Sums of squares for a spin-½ chain with XXZ and X terms

Each site n ∈ ℤ has a spin ½, with Pauli matrices Xₙ, Yₙ, Zₙ, and

H = Σₙ [XₙXₙ₊₁Zₙ₊₂ + Xₙ].

Bound the ground-state energy per site, e, by writing H as a constant plus squares.

Bounds are rounded outwards (lower ones down, upper ones up), but values after ≈ are rounded to the nearest. Gaps come from the printed numbers.

Term by term, e ≥ −2. Anticommuting terms do better: (X₁X₂Z₃ + X₃)² = 2, so e ≥ −√2 ≥ −1.415.

A square A†A has a nonnegative mean, and a Pauli string's lies in [−1, 1]. Write ≃ for equality once summed over translates.
A = 7 + 5X₃ − 2X₁Z₃ + 2X₁X₂Z₃ + X₂X₃Z₄ + X₃X₄Z₅ has A†A = 84 − 8X₂ + 70X₃ + 10X₄Z₅ − 28X₁Z₃ + 10X₂Z₄ + 28X₁X₂Z₃ + 14X₂X₃Z₄ + 14X₃X₄Z₅ ≃ 84 + 62X₁ + 10X₁Z₂ − 18X₁Z₃ + 56X₁X₂Z₃.
B = 6 + 4X₃ − X₂Z₃ + 2X₁X₂Z₃ + X₂X₃Z₄ + X₃X₄Z₅ has B†B = 59 − 4X₁ + 48X₃ − 12X₂Z₃ + 8X₄Z₅ + 8X₂Z₄ + 24X₁X₂Z₃ + 12X₂X₃Z₄ + 12X₃X₄Z₅ ≃ 59 + 44X₁ − 4X₁Z₂ + 8X₁Z₃ + 48X₁X₂Z₃.
The summand of H is then ≃ (1/164) A†A + (9/656) B†B − 867/656 + (3/164) X₁ − (1/164) X₁Z₂, so e ≥ −867/656 − 3/164 − 1/164 = −883/656 ≈ −1.3460.

Matrix-product states of bond dimension χ give e ≤ −1.284 (χ = 2), −1.29550 (χ = 4) and −1.29554 (χ = 8 to 32). From its unrounded means, the best has ⟨A†A⟩ = 2.828 and ⟨B†B⟩ = 1.99. With their weights these contribute 0.0172 + 0.0273 = 0.0445 to its excess of about 0.0505 over −883/656, and the leftover strings the rest. The best product state found has −1.25344, which puts the correlation energy at about 0.04210. Gaps to −1.29554 below are fractions of that.

A semidefinite program finds the best squares built from all strings, of limited length, in a window of sites, with leftover terms of H bounded by their size:

most factors | most sites spanned | window | strings | e ≥ | gap | time
1 | 1 | 4 | 13 | −2 | 17× | 0.01 s
1 | 1 | 12 | 37 | −2 | 17× | 0.02 s
2 | 2 | 4 | 40 | −1.339 | 103% | 0.03 s
2 | 2 | 10 | 112 | −1.311 | 37% | 0.3 s
2 | 3 | 6 | 100 | −1.2977 | 5.1% | 0.2 s
3 | 3 | 4 | 112 | −1.339 | 103% | 0.1 s
3 | 3 | 6 | 208 | −1.2971 | 3.7% | 2 s
2 | 3 | 10 | 184 | −1.29627 | 1.7% | 2 s

So −1.29627 ≤ e ≤ −1.29554. The lower bound comes from the row (2, 3, 10), by a separate certificate that is not printed. The row (2, 3, 6) falls from −1.2977 to −1.2991 when the squares may not use XₙZₙ₊₁ anywhere, −1.2991 without XₙYₙ₊₂, −1.2987 without XₙZₙ₊₂, −1.2985 without XₙYₙ₊₁, −1.2984 without Xₙ, −1.2980 without XₙXₙ₊₁, −1.2980 without Zₙ and −1.2979 without Yₙ. Other strings, which it uses no more than these, were not tested.

uncertified mean | best row's optimum | trial state
XₙXₙ₊₁Zₙ₊₂ | −0.428 | −0.424
Xₙ | −0.868 | −0.871
XₙZₙ₊₁ | 0.419 | 0.419
XₙZₙ₊₂ | 0.424 | 0.422